Bounds on the magnetization curve of the spin-1/2 Heisenberg antiferromagnet on a bond-depleted simple cubic lattice, J = (1, 1)

Spins 1/2 sit on an infinite simple cubic lattice with 1/3 of its bonds removed. Its 3D cell has two sites (A, B), and A(1,0,0) is A shifted by (1,0,0) cells. Each cell's four bonds form two symmetry classes:
class 1, J₁ = 1: A–A(1,0,0), A–A(0,1,0) (making sheets)
class 2, J₂ = 1: A–B, A–B(0,0,−1) (making chains)
H = Σ J Sᵢ·Sⱼ − h Σ Sᶻᵢ counts each bond once, with ħ = 1. Bound the ground-state energy per site e at every h ≥ 0, and the field h* at which all spins become polarized.

Decimal bounds and ranges are rounded outwards (lower ends down, upper ends up). Gaps come from the rounded bounds.

Let c₁, c₂ be the mean of ⟨S·S⟩ over each class, and m that of ⟨Sᶻ⟩, which by site letter is m = (1/2)m(A) + (1/2)m(B). Then e = c₁ + c₂ − hm. A piece with total spin T has Tᶻ ≤ T, so any rising line under its levels, plotted against T, is an operator inequality in Tᶻ. Averaged over the piece's symmetry copies, it holds for these means in any state. S₁, S₂, … are a piece's spins as listed, and a sum of spins shares its letter with its quantum number.

The bond A–A(1,0,0) has levels −3/4, 1/4 at T = 0, 1, so c₁ ≥ max[−3/4, 2m(A) − 3/4].
The bond A–B likewise gives c₂ ≥ max[−3/4, m(A) + m(B) − 3/4].
(a) On the six-arm star {A, B, A(1,0,0), A(−1,0,0), A(0,1,0), A(0,−1,0), B(0,0,−1)}, K = S₂+…+S₇ and T = S₁+K give S₁·K = (1/2)T(T+1) − (1/2)K(K+1) − 3/8. Its lowest level for each T is −1, −3/2, −2, 3/2 at T = 1/2, 3/2, 5/2, 7/2, and Tᶻ averages to 5m(A) + 2m(B). So
  4c₁ + 2c₂ ≥ max[−2, (35/2)m(A) + 7m(B) − 43/4].
(b) On the two-arm star {A, B, B(0,0,−1)}, K = S₂+S₃ and T = S₁+K give S₁·K = (1/2)T(T+1) − (1/2)K(K+1) − 3/8. Its lowest level for each T is −1, 1/2 at T = 1/2, 3/2, and Tᶻ averages to m(A) + 2m(B). So
  2c₂ ≥ max[−1, (3/2)m(A) + 3m(B) − 7/4].
(c) On the square {A, A(1,1,0), A(1,0,0), A(0,1,0)} (opposite corners first), K = S₁+S₂, L = S₃+S₄ and T = K+L give K·L = (1/2)T(T+1) − (1/2)L(L+1) − (1/2)K(K+1). Its lowest level for each T is −2, −1, 1 at T = 0, 1, 2, and Tᶻ averages to 4m(A). So
  4c₁ ≥ max[−2, 4m(A) − 2, 8m(A) − 3].

Minimizing e under these, with c₁ ≤ 1/4, c₂ ≤ 1/4, |m(A)| ≤ 1/2 and |m(B)| ≤ 1/2, gives a broken line:
h | optimal c₁, c₂ | optimal m(A), m(B) | e ≥
0 to 1 | −1/4, −1/2 | 1/4, 0 | −3/4 − (1/8)h
1 to 12/5 | −5/14, −2/7 | 1/7, 9/28 | −9/14 − (13/56)h
12/5 to 7/2 | −5/11, −1/11 | 1/22, 1/2 | −6/11 − (3/11)h
7/2 to 11/2 | −1/4, 1/16 | 1/4, 1/2 | −3/16 − (3/8)h
above 11/2 | 1/4, 1/4 | 1/2, 1/2 | 1/2 − (1/2)h
As e is concave in h, and its slope is at least −1/2, only the corners need proof, each by a positive combination of the inequalities:
  h = 0: e = (1/2)(2c₁ + c₂) + (1/2)c₂ ≥ −1/2 − 1/4 = −3/4
  h = 1: e = (1/2)(c₂ − m(A) − m(B)) + (1/2)(2c₁ + c₂) ≥ −3/8 − 1/2 = −7/8
  h = 12/5: e = (1/5)(2c₁ + c₂) + (1/5)(4c₂ − 3m(A) − 6m(B)) + (3/5)(c₁ − m(A)) ≥ −1/5 − 7/10 − 3/10 = −6/5
  h = 7/2: e = (1/4)(−m(B)) + (1/4)(4c₂ − 3m(A) − 6m(B)) + (c₁ − m(A)) ≥ −1/8 − 7/8 − 1/2 = −3/2
  h = 11/2: e = (5/4)(−m(B)) + (c₁ − 2m(A)) + (1/4)(4c₂ − 3m(A) − 6m(B)) ≥ −5/8 − 3/4 − 7/8 = −9/4

Trial states give upper bounds. In the cone state the spins have azimuth 0° at A, 180° at B, advancing by 180°, 180° and 0° per cell along the axes, and one polar angle θ. So e ≤ −(1/2) sin²θ + (1/2) cos²θ − (1/2)h cos θ, which is least at cos θ = (1/4)h, up to 1.
State 1 has all spins up: c₁ = 1/4, c₂ = 1/4 and m = 1/2, so e ≤ 1/2 − (1/2)h.

The pieces are added one at a time below. Gaps are relative to 0.500, the size of the trial energy at h = 0. The last column is what the inequalities allow once e is at most the trial energy, before that is rounded.
h | e ≥ from bonds | with (a) | with (b) | with (c) | e ≤ | gap | m over its saturated value
0 | −1.500 | −0.875 | −0.750 | −0.750 | −0.500 (cone) | 50% | ≤ 0.58
1 | −1.500 | −0.875 | −0.875 | −0.875 | −0.562 (cone) | 63% | ≤ 0.75
2 | −1.500 | −1.200 | −1.145 | −1.108 | −0.750 (cone) | 72% | ≤ 0.86
3 | −1.750 | −1.525 | −1.461 | −1.364 | −1.062 (cone) | 60% | 0.20 to 0.95
4 | −2.000 | −1.850 | −1.777 | −1.688 | −1.500 (state 1) | 38% | 0.41 to 1.00
5 | −2.250 | −2.175 | −2.093 | −2.063 | −2.000 (state 1) | 13% | 0.66 to 1.00

Above h = 11/2 the lower bound equals the polarized state's energy, so h* ≤ 11/2. The cone is lower than that state up to h = 4. Small tilts εu, with u = 4, −1 on A, B and reversed with each step along the first or second axis, do better. As Σ(uᵢ − uⱼ)² is 128 and 50 by class, they change a cell's energy by ε²/2 times hΣSᵢuᵢ² − ΣJSᵢSⱼ(uᵢ − uⱼ)² = (17/2)h − 89/2, which is negative for h < 89/17. So 5.235 ≤ h* ≤ 5.500.